4 particles with the Riesz repulsion 1/r⁶ in a periodic 2D cell

4 identical classical particles lie in a periodic cell of area 4, which is a 1 : 2 rectangle. They and their images interact by v(r) = 1/r⁶. Enclose e₀, the least value of the energy per particle e.

Bounds, including those on the frustration, are rounded outwards (lower ones down, upper ones up). Gaps come from the printed bounds.

The edges are 1.414, 2.828, and the wave exp(2πik·x) with indices (n₁ n₂) has k² = q/8, where q = 4n₁² + n₂². Take Ewald's split v = s + w with s = ∫ exp(−τr²) τ² dτ/Γ(3) over τ > π, and let a hat denote the Fourier transform. Then e = b + ½ Σ s(r) + ½ Σ m ŵ(k). The first sum is over a particle's partners and images, averaged over particles, and the second over k ≠ 0, with m = |Σ exp(2πik·x)|²/16. The constant is b = [ŵ(0) − w(0)]/2 = 1.2919282. Both sums are nonnegative, and a particle's own images give 0.00631, so e₀ ≥ 1.29.

A Bravais lattice fits if its reciprocal basis has integer indices with determinant ±4. The best found are:
basis | q | first three r (partners) | ½ Σ s | ½ Σ m ŵ | e, at most
(1 2) (1 −2) | 8, 8 | 1 (4), 1.414 (4), 2 (4) | 0.79707962 | 0.24044899 | 2.3294569
(1 1) (1 −3) | 5, 13 | 0.791 (2), 1.275 (2), 1.414 (2) | 2.847 | 0.505 | 4.65
(0 2) (2 1) | 4, 17 | 0.707 (2), 1.414 (2), 1.458 (4) | 6.34 | 0.81 | 8.45
(1 0) (0 4) | 4, 16 | 0.707 (2), 1.414 (4), 1.581 (4) | 6.34 | 0.81 | 8.45
None of 304 numerical descents beats the first.

Following Delsarte and Yudin, move a function g(x) = Σ g_k cos(2πk·x)/4 from the first sum to the second. Both stay nonnegative if g lies below s summed over images and g_k ≥ −ŵ(k), and the bound rises by [g₀ − g(0)]/2. Linear programs find g, and Taylor bounds on boxes prove the inequality. Gaps are relative to the 1.04 between b and the upper bound. Unused waves have g_k = 0, so their ½ Σ m ŵ is dropped, which is listed for the best trial on the same scale. The relaxed (dual) optimum can give an unused wave an impossible m ≤ −0.002, and the first with k² < 5.5 is named.
q up to | waves | lower bound | gap | dropped | violated | seconds
1 | 2 | 1.697 | 61% | 23% | m(0 2) = −0.33 | 0.1
5 | 10 | 2.087 | 23% | 23% | – | 0.08
8 | 14 | 2.32300 | 0.62% | 0.62% | – | 0.04 (second of two passes)
17 | 28 | 2.3294480 | 0.00086% | under 0.1% | – | 0.04 (second of two passes)
So 2.3294480 ≤ e₀ ≤ 2.3294569. The smallest gaps also reflect the solver's tolerance, which tightens from row to row.

Some waves of the best certificate, with m averaged over those related by symmetry (uncertified; 0 means zero within the solvers' tolerance):
indices | number | q | k | ŵ | ŵ + g_k | m, relaxed | m, trial
(0 1) | 2 | 1 | 0.354 | 4.03 | 7.62 | 0 | 0
(0 2) | 2 | 4 | 0.707 | 0.803 | 1.39 | 0 | 0
(1 0) | 2 | 4 | 0.707 | 0.803 | 0.710 | 0 | 0
(1 1) | 4 | 5 | 0.791 | 0.489 | 0.0038 | 0 | 0
(1 2) | 4 | 8 | 1.000 | 0.117 | 0 | 1 | 1
(0 3) | 2 | 9 | 1.061 | 0.0736 | 0.0023 | 0 | 0
(1 3) | 4 | 13 | 1.275 | 0.0121 | 0.0013 | 0 | 0
(0 4) | 2 | 16 | 1.414 | 0.00322 | 0 | 1 | 1
(2 0) | 2 | 16 | 1.414 | 0.00322 | 0 | 1 | 1

The infinite triangular crystal has e = 2.0706283. This cell provably frustrates it, by between 0.258 and 0.259 per particle.